Consistent marginals for the spin-(3/2, 2) Heisenberg chain with biquadratic and bicubic exchange

Each cell n ∈ ℤ has spins aₙ and bₙ of lengths 3/2 and 2 (ħ = 1), and

H = Σₙ [aₙ·bₙ + bₙ·aₙ₊₁ + 0.2 [(aₙ·bₙ)² + (bₙ·aₙ₊₁)²] − 0.05 [(aₙ·bₙ)³ + (bₙ·aₙ₊₁)³]].

Bound the ground-state energy per cell, e, by requiring a cluster's density matrix to look translation invariant.

Gaps and percentages come from the printed, rounded numbers.

On the consecutive sites a₁, b₁, a₂, b₂ (written a₁…b₂), sharing each term equally among its copies gives

K = (1/2) (a₁·b₁ + a₂·b₂) + b₁·a₂ + (1/10) [(a₁·b₁)² + (a₂·b₂)²] + (1/5) (b₁·a₂)² − (1/40) [(a₁·b₁)³ + (a₂·b₂)³] − (1/20) (b₁·a₂)³,

whose translates add up to H. The lowest sectors of K begin at −0.201 for total spin 1 (10 multiplets), −0.192 for 2 (13) and −0.2411 for 3 (13). So e ≥ −0.2411 (bounds are verified and rounded outwards). Averaged over translations, the true state has the same reduced density matrix (marginal) on a₁b₁ and a₂b₂, and minimizing ⟨K⟩ under that condition raises the bound to −0.2084. To see what matters, each row below requires one more operator to have the same mean on all its copies in the cluster. Each was picked for its gain and simplicity, from up to 13 tried at that step.

operator | copies' means in the previous optimal density matrix | e ≥ | part of the full gain so far
(aₙ·bₙ)² | 3.05, 4.28 | −0.21341 | 85%
aₙ·bₙ | −1.31, −1.14 | −0.2088 | 99%

The multipliers of these conditions add terms that cancel between translates. Rounded, they give the certificate

K′ = 0.435 a₁·b₁ + 0.565 a₂·b₂ + b₁·a₂ + 0.065 (a₁·b₁)² + 0.135 (a₂·b₂)² + 0.2 (b₁·a₂)² − 0.025 (a₁·b₁)³ − 0.025 (a₂·b₂)³ − 0.05 (b₁·a₂)³.

The lowest sectors of K′ begin at −0.197 for total spin 1, −0.206 for 2 and −0.2105 for 3. So e ≥ −0.2105. The last row's −0.2088 uses the multipliers before rounding, and the full −0.2084 uses all the conditions, in separate certificates.

Matrix-product states of bond dimension χ give e ≤ 0.242 (χ = 2), 0.046 (χ = 4), 0.028 (χ = 8), 0.022 (χ = 16) and 0.021 (χ = 32). The best product state found has 0.700, so the correlation energy is about 0.679. The table's three lower bounds impose no condition, equal means for the terms of H, and equal marginals. The gap from the third to 0.021 is given relative to the correlation energy.

best cluster tried of each length | states | no condition | terms of H | marginals | gap | time
b₁a₂b₂ | 100 | −0.53125 | −0.53125 | −0.53125 | 81% | 0.08 s
a₁…b₂ | 400 | −0.2411 | −0.2084 | −0.2084 | 34% | 0.3 s
b₁…b₃ | 2000 | −0.192 | −0.134 | −0.121 | 21% | 0.7 s
a₁…b₃ | 8000 | −0.186 | −0.099 | −0.069 | 13% | 4 s

Hence −0.069 ≤ e ≤ 0.021. The lower bound comes from the marginals on a₁…b₃, by a separate certificate that is not printed. On a₁…b₃, operators outside H close 25% of the gap left at −0.099.

uncertified mean | optimum on 4 spins | on 6 | trial state
aₙ·bₙ | −1.273 | −1.379 | −1.467
bₙ·aₙ₊₁ | −1.451 | −1.368 | −1.467
(aₙ·bₙ)² | 3.584 | 3.993 | 4.455
(bₙ·aₙ₊₁)² | 3.883 | 3.904 | 4.455
(aₙ·bₙ)³ | −9.496 | −11.045 | −11.736
(bₙ·aₙ₊₁)³ | −10.954 | −10.916 | −11.736

With coefficient g on O = (aₙ·bₙ)³ + (bₙ·aₙ₊₁)³, equal marginals within a₁…b₃ and freshly optimized trial states with χ ≤ 16 give:

g | e ≥ | e ≤ | product state | gap | ⟨O⟩ at the optimum | in the trial state
−0.025 | −0.748 | −0.674 | 0.350 | 7.2% | −33.721 | −34.018
−0.05 | −0.069 | 0.022 | 0.700 | 13% | −21.962 | −23.497
−0.075 | 0.358 | 0.457 | 1.050 | 17% | −12.073 | −12.529
−0.1 | 0.399 | 0.445 | 1.300 | 5.4% | 9.618 | 10.038
−0.15 | −0.182 | −0.155 | 0.150 | 8.9% | 13.647 | 14.029